Is there a gap in a qubit chain with the moves 001 ↔ 010 and 101 ↔ 110?

Each site of an infinite chain has the states |0⟩, |1⟩, and H = Σhᵢ, where hᵢ acts on 3 consecutive sites as P₁ + P₂ + P₃, with orthogonal projectors on
P₁: |001⟩ − 2|010⟩
P₂: |101⟩ − 2|110⟩
P₃: the span of |011⟩, |100⟩
Bound Δ, the infimum of the positive spectrum over all finite defects and domain walls between zero-energy states.

All bounds are rounded outwards (lower ones down, upper ones up). The percentage width comes from the printed bounds, as does the percentage after “at least”, which is rounded down.

The moves conserve the count N(1). Up to period 3, the repeating patterns on which no term acts are 0 and 1.

Upper bounds. H maps a finite defect in such patterns only to other shapes and positions of it, and any positive level among these is at least Δ (z is the Bloch phase per step, tried at ±1). A search of hundreds of defects for low levels gave these examples:
- …000 1 000… only hops, in steps of 1. On it 5H = 10 − 2z − 2z⁻¹. At z = 1 this is 6/5.
- …000 111… reaches more than 1000 shapes. Keeping 3, 10, 40, 200, 1000 of them, always adding the narrowest neighbour (widths up to 3, 5, 7, 9, 11), and minimizing ⟨H²⟩/⟨H⟩, which ignores zero modes, gives Δ ≤ 1.070, 1.03949, 1.03899, 1.03899, 1.03899.

On 4 sites, h₁+h₂ splits the strings on which it acts into connected classes:
0001 0010 0100: [[1,−2,0], [−2,5,−2], [0,−2,9]]/5, characteristic polynomial (x − 1)(25x² − 50x + 1), eigenvalues (5 − 2√6)/5, 1, (5 + 2√6)/5
0011 0101 0110 (and 1 more with this spectrum): [[6,−2,0], [−2,5,−2], [0,−2,9]]/5, eigenvalues 3/5, 7/5, 2
0111 (and 1 more with this spectrum): 1
1011 1101 1110: [[6,−2,0], [−2,5,−2], [0,−2,4]]/5, eigenvalues 2/5, 1, 8/5

On 5 sites, h₁+h₂+h₃ has these lowest classes:
00001 00010 00100 01000: [[1,−2,0,0], [−2,5,−2,0], [0,−2,10,−2], [0,0,−2,9]]/5, characteristic polynomial (x − 1)(25x³ − 100x² + 97x − 2), eigenvalues 0.0211, 1, 1.59, 2.39
00011 00101 00110 01001 01010 01100: [[6,−2,0,0,0,0], [−2,6,−2,−2,0,0], [0,−2,10,0,−2,0], [0,−2,0,10,−2,0], [0,0,−2,−2,9,−2], [0,0,0,0,−2,14]]/5, characteristic polynomial (x − 2)(625x⁵ − 5625x⁴ + 19100x³ − 30300x² + 22224x − 5920), eigenvalues 0.626, 1.24, 1.62, 2, …
00111 01011 01101 01110 (and 1 more with this spectrum): [[6,−2,0,0], [−2,10,−2,0], [0,−2,10,−2], [0,0,−2,9]]/5, characteristic polynomial (x − 1)(x − 2)(25x² − 100x + 92), eigenvalues 1, (10 − 2√2)/5, 2, (10 + 2√2)/5
10011 10101 10110 11001 11010 11100: [[11,−2,0,0,0,0], [−2,6,−2,−2,0,0], [0,−2,10,0,−2,0], [0,−2,0,10,−2,0], [0,0,−2,−2,9,−2], [0,0,0,0,−2,9]]/5, characteristic polynomial (x − 2)(625x⁵ − 5625x⁴ + 19475x³ − 32175x² + 25104x − 7300), eigenvalues 0.739, 1.30, 1.93, 2, …
10111 11011 11101 11110: [[6,−2,0,0], [−2,10,−2,0], [0,−2,5,−2], [0,0,−2,4]]/5, characteristic polynomial (x − 1)(25x³ − 100x² + 112x − 32), eigenvalues 0.439, 1, 1.28, 2.28

A short certificate, checked exactly, is M = 0.85{h₁,h₂} + 0.15{h₂,h₃} + {h₁,h₃} + ΣᵢΣ_P aᵢ(P) Pᵢ ≥ 0, where h = ΣP:
projector | a₁, a₂, a₃ | 1 − Σa
P₁ | −0.7, 0.75, 0.02 | 0.93
P₂ | −0.6, 0.4, 0.27 | 0.93
P₃ | 0.02, 0.01, 0.04 | 0.93
The anticommutators have total weight 1 at each distance up to 2, as in H², and farther terms commute and have products ≥ 0. So the translates of M add up to at most H² − 0.93H, and Δ ≥ 0.93.

Lower bounds. Let εₘ be the least nonzero level of m consecutive terms with open ends. Terms more than 2 apart commute, so their products are ≥ 0, and ‖h‖ ≤ 1. Squaring the block and adding its translates, as Knabe did, then gives Δ ≥ (mεₘ − 2²)/(m − 2), which no length below makes positive. More flexibly, a semidefinite program makes Σᵢⱼhᵢhⱼ/(m − |i − j|) − γΣhᵢ/m + Y⊗1 − 1⊗Y ≥ 0 on the block, where Y acts on the excited states of m − 1 terms, within each class of strings that they connect. Over all translates Y cancels and only distant products are missing, so H² ≥ γH and Δ ≥ γ.
m | largest matrix | εₘ ≥ | in the class of | unknowns in Y | γ | seconds
3 | 6 | 0.0210 | 00001 | 26 | 0.980 | 0.03
4 | 10 | 0.0211 | 000001 | 84 | 1.0362 | 0.04
5 | 20 | 0.0211 | 0000001 | 282 | 1.03868 | 0.08
6 | 35 | 0.0211 | 00000001 | 986 | 1.03896 | 0.4
7 | 70 | 0.0211 | 000000001 | – | not run | 0.02
8 | 126 | 0.0211 | 0000000001 | – | not run | 0.06
9 | 252 | 0.0211 | 00000000001 | – | not run | 0.2

What mattered at m = 6. Each version of that inequality is limited by a worst block state (uncertified), whose products at distance 0, 1, … add up to about the best γ, in units of its energy. With Y = 0 it has ≈0, ≈0, <1, 2, 55, 43% of its energy on successive terms, whereas Y forces equal shares.
version | % of its energy in the leading parts of h | products by distance | γ
Y = 0 | P₁: 64, P₃: 36 | 1.000, −1.265, 0.114, ≈0, ≈0, ≈0 | none
no products beyond distance 2 | P₃: 98, P₁: 2, the rest: <1 | 1.000, 0.009, −0.023 | 0.986
full | P₃: 97, P₁: 2, P₂: 1 | 1.000, 0.055, −0.049, 0.030, 0.002, 0.0002 | 1.03896

So 1.03896 ≤ Δ ≤ 1.03899, a width of 0.0029% of the upper bound. The level ε₉ ≤ 0.0212, with ≈0, ≈0, ≈0, ≈0, ≈0, <1, 2, 54, 44% of its energy on successive terms, lies at least 97% below Δ: the ends put it inside the bulk gap.